Bounds from concavity in the extended Hubbard model on the chain of linked squares at n = 1

Spin-½ electrons move on an infinite one-dimensional lattice with sites A, B, C and D in each cell. Each cell's bonds, with the far end's cell offset in brackets, are of two types:
  α (in squares): A–B, A–C, B–D, C–D
  β (links): D–A(1)
Coordination numbers are 3 for A and D, and 2 for B and C.

  H = Σ_bonds [−t T_ij + V q_i q_j] + Σ_sites (U/2) q_i²,

with T_ij = Σ_σ (c†_iσ c_jσ + h.c.) and q_i = n_i − 1. Here t = 1, V = −0.5 and U = 2. There is n = 1 electron per site, and e is the ground-state energy per site. What do energy bounds at other values of U prove about w = ⟨∂H/∂U⟩ per site, in any ground state at U = 2?

Bounds on e and w are rounded outwards (lower ones down, upper ones up). Gaps come from the printed numbers.

Here w = 0.25⟨q_i² on A and D⟩ + 0.25⟨q_i² on B and C⟩, averaged over equivalent terms. The ground state at U = 2 is a trial state at any other U, so e(U) ≤ e(2) + (U − 2)w. A lower bound at a larger U therefore limits w from below, and one at a smaller U from above.

Lower bounds come from Anderson's argument. In a symmetry-averaged state equivalent terms have equal means, so one cell of H has the same mean as any cluster operator h with the same total coefficient for each type of term. That mean is at least the lowest level of h over all particle numbers. The equivalent sites are A ~ D and B ~ C. The coefficients are optimized on the sites B0 C0 D0 A1, and then on A0 B0 C0 D0 A1 B1 C1 D1, there with T_ij and S_i·S_j allowed on further pairs (S_i the spin at i), in 3 s a point. Sites are named by position, so B1 is site B of cell 1. Upper bounds are from matrix-product states of bond dimension up to 56. The gap between the two is given relative to the energy that the upper bound gains over uncorrelated sites, filled at random so as to minimize just the on-site terms. These have energy 0.

At U = 2, with sites numbered from 1 as listed, the coefficients on four sites round to
  h = −4(T_13 + T_23)/2 − T_34 + 2.05 q_3² − 0.05 q_4² + 2(q_1² + q_2²)/2 − 2(q_1 q_3 + q_2 q_3)/2 − 0.5 q_3 q_4.
With 0, 1, 2, … electrons the lowest levels are about 1.50, −1.26, −3.72, −4.144, −4.142, −4.144, −3.72, −1.26, 1.50. The proved minimum gives e ≥ −4.1444/4 ≥ −1.037. A separate certificate, not shown, has less rounded coefficients, and its own minimum over all particle numbers gives −1.036.

At U = 4, the coefficients on four sites round to
  h = −4(T_13 + T_23)/2 − T_34 + 4.08 q_3² − 0.08 q_4² + 4(q_1² + q_2²)/2 − 2(q_1 q_3 + q_2 q_3)/2 − 0.5 q_3 q_4.
The levels are about 5.50, 1.25, −1.97, −3.124, −3.120, −3.124, −1.97, 1.25, 5.50. The proved minimum gives e ≥ −3.1240/4 = −0.781.

The table's other lower bounds, including all those on 8 sites, come from separate certificates that are not shown. Unless stated otherwise, what follows uses the better lower bound in each row.
U | lower bound, 4 sites | lower bound, 8 sites | upper bound | gap
0 | −1.431 | −1.235 | – | –
0.5 | −1.294 | −1.105 | – | –
1 | −1.200 | −1.011 | −0.962 | 5.1%
1.5 | −1.115 | −0.924 | – | –
2 | −1.036 | −0.844 | −0.799 | 5.6%
3 | −0.897 | −0.707 | – | –
4 | −0.781 | −0.599 | −0.575 | 4.2%
6 | −0.605 | −0.453 | – | –
8 | −0.485 | −0.362 | – | –

The chords from U = 2 are:
  to 0: w ≤ (−0.799 + 1.235)/2 ≤ 0.218
  to 0.5: w ≤ (−0.799 + 1.105)/1.5 ≤ 0.204
  to 1: w ≤ (−0.799 + 1.011) ≤ 0.212
  to 1.5: w ≤ (−0.799 + 0.924)/0.5 ≤ 0.250
  to 3: w ≥ (−0.707 + 0.799) ≥ 0.092
  to 4: w ≥ (−0.599 + 0.799)/2 ≥ 0.100
  to 6: w ≥ (−0.453 + 0.799)/4 ≥ 0.086
  to 8: w ≥ (−0.362 + 0.799)/6 ≥ 0.072
So 0.100 ≤ w ≤ 0.204, from U = 4 and 0.5. The trial state has 0.145 (uncertified). With four sites the range is 0.052 to 0.316. The short chord to 3 is not the best, and over so small a step the gap 0.045 amounts to 0.045 in w.

At U = 1 the best chords go to 3 and 0: w ≥ (−0.707 + 0.962)/2 ≥ 0.127 and w ≤ (−0.962 + 1.235) ≤ 0.273, against 0.179 in the trial state.
At U = 4 the best chords go to 6 and 3: w ≥ (−0.453 + 0.575)/2 ≥ 0.061 and w ≤ (−0.575 + 0.707) ≤ 0.132, against 0.084 in the trial state.
These two ranges overlap, so they do not prove that w changes at all. Concavity also fills in the table: e(2.5) is at least the average of −0.844 and −0.707, so at least −0.776, and at most −0.799 + 0.5 × (0.204) ≤ −0.697.